Ground-state energy in 6 dimensions of matter with the exponential repulsion exp(−6r)

Identical classical particles lie in 6 dimensions at mean density 1, with the pair energy v(r) = exp(−6r). Bound e₀, the infimum of the energy per particle e over all periodic configurations, with any cell and any number of particles in it.

Bounds are rounded outwards (lower ones down, upper ones up). Gaps come from the printed bounds.

The potential is a mixture of Gaussians, v = ∫ exp(−τr²) dμ with dμ = 3 exp(−9/τ) dτ/√(πτ³). Each is positive and has a positive transform, so it contributes at least the larger of 0 and [(π/τ)³ − 1]/2. So split v at τ = π into the narrow part s and the wide part w, with ŵ(k) = ∫₀^π (π/τ)³ exp(−π²k²/τ) dμ. Poisson summation gives
e = b + ½ Σ n s(r) + ½ Σ m ŵ(k),
where n is the mean number of partners at distance r, m ≥ 0 is the Bragg intensity at |k| > 0 (1 for each reciprocal vector of a lattice), and transforms use exp(−2πik·x). Both sums are nonnegative, as in Onsager's argument, so e₀ ≥ b = [ŵ(0) − w(0)]/2 ≈ (0.0455888 − 0.0166815)/2, which rounds down to 0.0144536.

The lowest six of 8 crystals, with both sums taken over all shells and their tails bounded:
crystal | first two r (n) | ½ Σ n s | first two k (m) | ½ Σ m ŵ | e, at most
E₆ | 1.29 (72), 1.825 (270) | 0.0023933 | 1.265 (54), 1.55 (72) | 0.0018094 | 0.018657
E₆* | 1.265 (54), 1.55 (72) | 0.002432 | 1.29 (72), 1.825 (270) | 0.001790 | 0.018676
D₆⁺ | 1.225 (32), 1.414 (60) | 0.002564 | 1.225 (32), 1.414 (60) | 0.001894 | 0.018912
D₆ | 1.26 (60), 1.782 (252) | 0.00269735 | 1.122 (12), 1.375 (64) | 0.00209802 | 0.019250
D₆* | 1.122 (12), 1.375 (64) | 0.002917 | 1.26 (60), 1.782 (252) | 0.001994 | 0.019365
A₆ | 1.203 (42), 1.701 (210) | 0.0033006 | 1.089 (14), 1.406 (42) | 0.0025497 | 0.020304

The sums can't both be small. For any radial Schwartz function g, Σ n g(r) − Σ m ĝ(k) = ĝ(0) − g(0), so g ≤ s and ĝ ≥ −ŵ give Cohn and Kumar's bound e₀ ≥ b + [ĝ(0) − g(0)]/2. One shell, the same in r and k, satisfies this identity for every cubic in x = πr² times e⁻ˣ if 2x² − 15x + 20 = 0 and n = m = eˣ/((2/3)x − 1). The larger root is x = 5.766, so r = 1.3547 and n = 112.2. A cubic can thus gain at most (112.2/2)(3.470×10⁻⁵ + 2.654×10⁻⁵), which rounds up to 0.00344. With x = πr² and y = πk², the transform takes x, x², x³ times e⁻ˣ to 3 − y, 12 − 8y + y², 60 − 60y + 15y² − y³ times e⁻ʸ. So
g = (−0.00152 + 0.000757x + 0.00124x² − 0.000173x³) e⁻ˣ has
ĝ = (0.005251 − 0.000297y − 0.001355y² + 0.000173y³) e⁻ʸ.
Interval arithmetic proves both inequalities for this pair, which gains 0.0033855: e₀ ≥ 0.01783.

Optimized polynomials, verified in the same way. Gaps are relative to the upper bound. The shells (uncertified) are the first with a weight over 0.001 in the relaxed optimum, the cheapest n, m ≥ 0 that obey Poisson's formula to that degree. No configuration need have them.
degree | r (n) | k (m) | lower bound | gap | seconds
3 | 1.355 (112) | 1.355 (112) | 0.017889 | 4.1% | 0.07
7 | 1.321 (89), 2 (670) | 1.321 (89), 2 (670) | 0.018267 | 2.1% | 0.09
11 | 1.317 (86.1), 1.957 (518) | 1.316 (86.1), 1.957 (518) | 0.018317 | 1.8% | 0.07
19 | 1.315 (85.3), 1.943 (470) | 1.315 (85.3), 1.943 (470) | 0.018330 | 1.8% | 0.09
31 | 1.315 (85.3), 1.942 (467) | 1.315 (85.3), 1.942 (467) | 0.018331 | 1.7% | 0.1
So 0.018331 ≤ e₀ ≤ 0.018657.

On the E₆ crystal, the slack n (s − g)/2 or m (ŵ + ĝ)/2 of the last g is shared as 6.3% at r = 1.29, 13.0% at r = 1.825, 2.8% at r = 2.235, 19.9% at k = 1.265, 53.6% at k = 1.55, 1.6% at k = 2.001 and 2.8% farther out.

With the g of degree 31, Σ n (s − g) is at most twice the gap of 0.000326 in any configuration at least as good as the best crystal here. For r ≤ 1.05, s − g ≥ 0.00029, so a particle averages at most 2.3 partners there, where an ideal gas has 6.9.